Bound states of a network with five attractive vertices and two leads

The wires are AB, DE, GH, IJ of length 1; BC, HL, JK, KL of length 2; BE, CD, CF, FG, GI of length 3. Half-infinite leads start at D and E. A continuous ψ has the energy ∫ψ′² + Σαψ(vertex)², with α = −1/2 at C, E, F, I and K; α = 0 at G; α = 1 at A, B, D, H and J; α = 2 at L. Count the levels λ = −κ² below the continuum, and bound them.

Bounds on λ and κ are rounded outwards (lower ones down, upper ones up), and for the supersolution κ coth κℓ is rounded down and κ/sinh κℓ up. Percentages and factors come from the printed bounds, and are rounded up.

For given vertex values, named after the vertices, the least energy is approached with ψ linear on the wires and nearly constant on the leads:

2A² + 17B²/6 + 2C²/3 + 7D²/3 + 5E²/6 + F²/6 + 5G²/3 + 5H²/2 + 5I²/6 + 5J²/2 + K²/2 + 3L² − 2AB − BC − 2BE/3 − 2CD/3 − 2CF/3 − 2DE − 2FG/3 − 2GH − 2GI/3 − HL − 2IJ − JK − KL
= 2(A − B/2)² + (7/3)(B − 3C/14 − E/7)² + (7/3)(D − C/7 − 3E/7)² + (5/14)(E − 3C/5)² + (23/60)(C − 20F/23)² − (17/138)(F + 46G/17)² + (131/51)(G − 51H/131 − 17I/131)² + (553/262)(H − 34I/553 − 131L/553)² + (865/1106)(I − 1106J/865 − 34L/865)² + (2113/1730)(J − 865K/2113 − 68L/2113)² + (624/2113)(K − 727L/416)² + (1645/832)L².

With one negative square, there is exactly one negative level.

Cutting every wire at its midpoint lowers all levels, and forcing ψ = 0 at a vertex's neighbours raises the lowest. Either way, each attractive vertex is left at the centre of a star, whose κ solves one equation.

vertex | cut star | pinned star
C | κ[tanh(κ) + 2 tanh(3κ/2)] = 1/2, κ ≤ 0.369 | unbound: Σ1/ℓ = 7/6 ≥ 1/2
E | κ[1 + tanh(κ/2) + tanh(3κ/2)] = 1/2, κ ≤ 0.314 | unbound: Σ1/ℓ = 4/3 ≥ 1/2
F | κ[2 tanh(3κ/2)] = 1/2, κ ≤ 0.436 | unbound: Σ1/ℓ = 2/3 ≥ 1/2
I | κ[tanh(κ/2) + tanh(3κ/2)] = 1/2, κ ≤ 0.538 | unbound: Σ1/ℓ = 4/3 ≥ 1/2
K | κ[2 tanh(κ)] = 1/2, κ ≤ 0.522 | unbound: Σ1/ℓ = 1 ≥ 1/2

So λ₁ ≥ −0.290. No pinned star binds, though the network does.

For given vertex values, the least energy plus κ²∫ψ² is a quadratic form. Its matrix Q has the diagonal α + κ×(leads) + Σκ coth κℓ and the off-diagonals −κ/sinh κℓ. At κ = 0.22, (κ coth κℓ, κ/sinh κℓ) is (1.016, 0.992) for ℓ = 1; (0.531, 0.485) for ℓ = 2; (0.380, 0.311) for ℓ = 3. Rounded down and applied to (4, 7, 28, 7, 9, 53, 16, 7, 15, 8, 10, 3), Q gives

A: 2.016×4 − 0.992×7 = 1.12
B: 2.927×7 − 0.992×4 − 0.485×28 − 0.311×9 = 0.142
C: 0.791×28 − 0.485×7 − 0.311×(7 + 53) = 0.093
D: 2.616×7 − 0.311×28 − 0.992×9 = 0.676
E: 1.116×9 − 0.311×7 − 0.992×7 = 0.923
F: 0.260×53 − 0.311×(28 + 16) = 0.096
G: 1.776×16 − 0.311×(53 + 15) − 0.992×7 = 0.324
H: 2.547×7 − 0.992×16 − 0.485×3 = 0.502
I: 0.896×15 − 0.311×16 − 0.992×8 = 0.528
J: 2.547×8 − 0.992×15 − 0.485×10 = 0.646
K: 0.562×10 − 0.485×(8 + 3) = 0.285
L: 3.062×3 − 0.485×(7 + 10) = 0.941

Such a positive vector with no negative row (a supersolution) makes Q positive semidefinite, so λ₁ ≥ −0.0484. In general Q has one negative pivot for each level below −κ². Take the pivots from A to L.

At κ = 0.21 they are 2.01, 2.43, 0.685, 2.46, 0.631, 0.090, 0.681, 1.10, 0.559, 0.782, 0.256, 0.655, and at 0.209 the negative one is L's −0.13, so −0.04410 ≤ λ₁ ≤ −0.04368.

Against that upper bound, κ² of the deepest cut star overstates the binding energy by at most a factor of 6.7, and the supersolution, with κ set just above the numerical ground state's, overstates it by at most 11%.

With R the inverse of the zero-energy form's matrix, changing one α by −1/Rᵥᵥ makes that form singular, and a level passes through zero.

vertex | α | Rᵥᵥ | the count becomes
A | 1 | 0.61368 | 2 for α < about −0.630
B | 1 | 748/1645 | 2 for α < −897/748 ≈ −1.20
C | −1/2 | −340/987 | 0 for α ≥ 817/340 ≈ 2.40
D | 1 | 0.88774 | 2 for α < about −0.126
E | −1/2 | 2.676 | 2 for α < about −0.874
F | −1/2 | −3.906 | 0 for α ≥ about −0.244
G | 0 | 0.5753 | 2 for α < about −1.74
H | 1 | 0.5321 | 2 for α < about −0.879
I | −1/2 | 4.046 | 2 for α < about −0.747
J | 1 | 1.669 | 2 for α < about 0.401
K | −1/2 | 4.931 | 2 for α < about −0.703
L | 2 | 832/1645 | 2 for α < 19/832 ≈ 0.0228